Order of two Bloch levels at S in an orthorhombic lattice with space group P222

A particle in the infinite continuum has H = −∇² + V, with

V = 0.1 C₁ + 0.1 C₂ − 0.05 C₃ + 0.05 C₄
C₁ = cos y
C₂ = cos z
C₃ = cos x cos y
C₄ = sin x sin y sin z

The coordinates are the phases bᵢ·r of the cell's reciprocal basis, so ∇² = ∂x² + 0.75∂y² + 1.25∂z², with energies in units of ħ²b₁²/2m. Reciprocal vectors G = (h, j, l) have integer entries, and |G|² = h² + 0.75j² + 1.25l².

At Bloch vector k = (1/2, 1/2, 0), sector A is even under (x, y, z) → (−x, −y, z) and (−x, y, −z). Sector B is even under (−x, −y, z), and odd under (−x, y, −z). Bound their lowest levels, E_A and E_B, and Δ = E_B − E_A.

Bounds and percentage ranges are rounded outwards (lower limits down, upper ones up), and each term in a sum's upper bound is rounded up. Percentages, and bounds on Δ for this V, come from the printed numbers.

Term by term V ≥ −(0.1×1 + 0.1×1 + 0.05×1 + 0.05×1) = −0.3, and subdividing the cell proves V ≥ v = −0.251.

Sector A has symmetrized waves of kinetic energy 0.4375, 1.6875, 1.6875, …, of which nine are needed.

function | kinetic energy t | mean square
f₁ = cos(x/2) cos(y/2) | 0.4375 | 1/4
f₂ = cos(x/2) cos(y/2) cos z | 1.6875 | 1/8
f₃ = sin(x/2) sin(y/2) sin z | 1.6875 | 1/8
f₄ = cos(x/2) cos(3y/2) | 1.9375 | 1/4
f₅ = cos(3x/2) cos(y/2) | 2.4375 | 1/4
f₆ = sin(x/2) sin(3y/2) sin z | 3.1875 | 1/8
f₇ = sin(3x/2) sin(y/2) sin z | 3.6875 | 1/8
f₈ = cos(3x/2) cos(3y/2) | 3.9375 | 1/4
f₉ = sin(3x/2) sin(3y/2) sin z | 5.1875 | 1/8

C₁f₁ = (1/2) f₁ + (1/2) f₄
C₂f₁ = f₂
C₃f₁ = (1/4) f₁ + (1/4) f₄ + (1/4) f₅ + (1/4) f₈
C₄f₁ = (1/4) f₃ + (1/4) f₆ + (1/4) f₇ + (1/4) f₉
Vf₁ = 0.0375 f₁ + 0.1 f₂ + 0.0125 f₃ + 0.0375 f₄ − 0.0125 f₅ + 0.0125 f₆ + 0.0125 f₇ − 0.0125 f₈ + 0.0125 f₉

So f₁ has energy θ = 0.4375 + 0.0375 = 0.475, and squared couplings (after normalization) w₂ = 0.1²/2 = 0.005, w₃ = 0.0125²/2 = 1/12800, w₄ = 0.0375² = 9/6400, w₅ = 0.0125² = 1/6400, w₆ = 0.0125²/2 = 1/12800, w₇ = 0.0125²/2 = 1/12800, w₈ = 0.0125² = 1/6400 and w₉ = 0.0125²/2 = 1/12800. W = V − v is nonnegative with mean 0.2885 in f₁, so Cauchy–Schwarz gives W ≥ |Wf₁⟩⟨Wf₁|/⟨f₁, Wf₁⟩ (Aronszajn). This rank-one term lifts the lowest level of −∇² + v from 0.1865 to at least E, for any E between that and the next level, 1.4365, at which Σ w/(t + v − E) ≤ 0.2885²/(E − 0.1865) − 0.2885. At E = 0.4684 the left side is (13/2560)/0.9681 + (9/6400)/1.2181 + (1/6400)/1.7181 + (1/12800)/2.4681 + (1/12800)/2.9681 + (1/6400)/3.2181 + (1/12800)/4.4681 ≤ 0.00525 + 0.00116 + 0.00010 + 0.00004 + 0.00003 + 0.00005 + 0.00002 = 0.00665 and the right is at least 0.00675, so E_A ≥ 0.4684. V averages 0.0375 in f₂, so f₁ + u f₂ has energy (0.475 + 0.1 u + 0.8625 u²)/(1 + 0.5 u²), and u = −0.08 gives E_A ≤ 0.4711.

Sector B starts at t = 0.4375, 1.6875, 1.6875, …, of which nine are needed.

function | t | mean square
g₁ = sin(x/2) sin(y/2) | 0.4375 | 1/4
g₂ = sin(x/2) sin(y/2) cos z | 1.6875 | 1/8
g₃ = cos(x/2) cos(y/2) sin z | 1.6875 | 1/8
g₄ = sin(x/2) sin(3y/2) | 1.9375 | 1/4
g₅ = sin(3x/2) sin(y/2) | 2.4375 | 1/4
g₆ = cos(x/2) cos(3y/2) sin z | 3.1875 | 1/8
g₇ = cos(3x/2) cos(y/2) sin z | 3.6875 | 1/8
g₈ = sin(3x/2) sin(3y/2) | 3.9375 | 1/4
g₉ = cos(3x/2) cos(3y/2) sin z | 5.1875 | 1/8

C₁g₁ = −(1/2) g₁ + (1/2) g₄
C₂g₁ = g₂
C₃g₁ = (1/4) g₁ − (1/4) g₄ − (1/4) g₅ + (1/4) g₈
C₄g₁ = (1/4) g₃ − (1/4) g₆ − (1/4) g₇ + (1/4) g₉
Vg₁ = −0.0625 g₁ + 0.1 g₂ + 0.0125 g₃ + 0.0625 g₄ + 0.0125 g₅ − 0.0125 g₆ − 0.0125 g₇ − 0.0125 g₈ + 0.0125 g₉

Here θ = 0.4375 − 0.0625 = 0.375, and w₂ = 0.1²/2 = 0.005, w₃ = 0.0125²/2 = 1/12800, w₄ = 0.0625² = 1/256, w₅ = 0.0125² = 1/6400, w₆ = 0.0125²/2 = 1/12800, w₇ = 0.0125²/2 = 1/12800, w₈ = 0.0125² = 1/6400 and w₉ = 0.0125²/2 = 1/12800. Now W has mean 0.1885, and E = 0.3673 lies between 0.1865 and 1.4365. The sum is (13/2560)/1.0692 + (1/256)/1.3192 + (1/6400)/1.8192 + (1/12800)/2.5692 + (1/12800)/3.0692 + (1/6400)/3.3192 + (1/12800)/4.5692 ≤ 0.00475 + 0.00297 + 0.00009 + 0.00004 + 0.00003 + 0.00005 + 0.00002 = 0.00795, against 0.1885²/0.1808 − 0.1885 ≥ 0.00802, so E_B ≥ 0.3673. V averages −0.0625 in g₂, so g₁ + u g₂ has energy (0.375 + 0.1 u + 0.8125 u²)/(1 + 0.5 u²), and u = −0.08 gives E_B ≤ 0.3711.

So far −0.1038 ≤ Δ ≤ −0.0973, which already puts B lower. Now let P project on a sector's n functions of least kinetic energy, listed above or not. Ritz's upper bound ignores the rest. Schur's lower bound keeps the couplings to them, but lowers V to −0.251 among them. Aronszajn's lowers W = V + 0.251 ≥ 0 to WP(PWP)⁻¹PW, and also bounds the second level, which Temple's inequality needs.

sector | n | Ritz (upper) | Schur | Aronszajn | Temple | (upper − best lower)/splitting | time
A | 1 | 0.4750 | 0.4683 | 0.4685 | 0.4676 | 6.4% | 4 ms
A | 3 | 0.4710 | 0.4695 | 0.4695 | 0.4692 | 1.5% | 4 ms
A | 7 | 0.469884 | 0.469789 | 0.469789 | 0.469603 | 0.094% | 4 ms
A | 17 | 0.46979578 | 0.46979562 | 0.46979562 | 0.46979487 | 0.00016% | 5 ms
B | 1 | 0.3750 | 0.3670 | 0.3674 | 0.3660 | 7.5% | 4 ms
B | 3 | 0.3710 | 0.3677 | 0.3678 | 0.3674 | 3.2% | 4 ms
B | 7 | 0.368353 | 0.368258 | 0.368258 | 0.368088 | 0.094% | 4 ms
B | 17 | 0.36826480 | 0.36826457 | 0.36826457 | 0.36826359 | 0.00023% | 5 ms

Hence −0.10153121 ≤ Δ ≤ −0.10153082, and B is lower. Among all the levels at this k (uncertified), E_A is band 3 and E_B is band 1.

First-order perturbation theory gives Δ = −0.1. Second order gives 0.475 − (13/2560)/1.25 − (9/6400)/1.5 − (1/6400)/2 − (1/12800)/2.75 − (1/12800)/3.25 − (1/6400)/3.5 − (1/12800)/4.75 ≈ 0.46980834 for A, which is provably too high, by 0.012% to 0.013% of |Δ|. For B it gives 0.375 − (13/2560)/1.25 − (1/256)/1.5 − (1/6400)/2 − (1/12800)/2.75 − (1/12800)/3.25 − (1/6400)/3.5 − (1/12800)/4.75 ≈ 0.36814167, which is provably too low, by about 0.12% of |Δ|.

With λV in place of V, the two unrounded second-order sums predict Δ ≈ −0.1 λ − 0.001667 λ².

λ | predicted | certified Δ
−1 | 0.0983 | [0.0981, 0.0982]
0.25 | −0.0251 | [−0.0252, −0.0251]
0.5 | −0.0504 | [−0.0504, −0.0503]
1 | −0.102 | [−0.102, −0.101]
2 | −0.207 | [−0.206, −0.205]
4 | −0.427 | [−0.419, −0.418]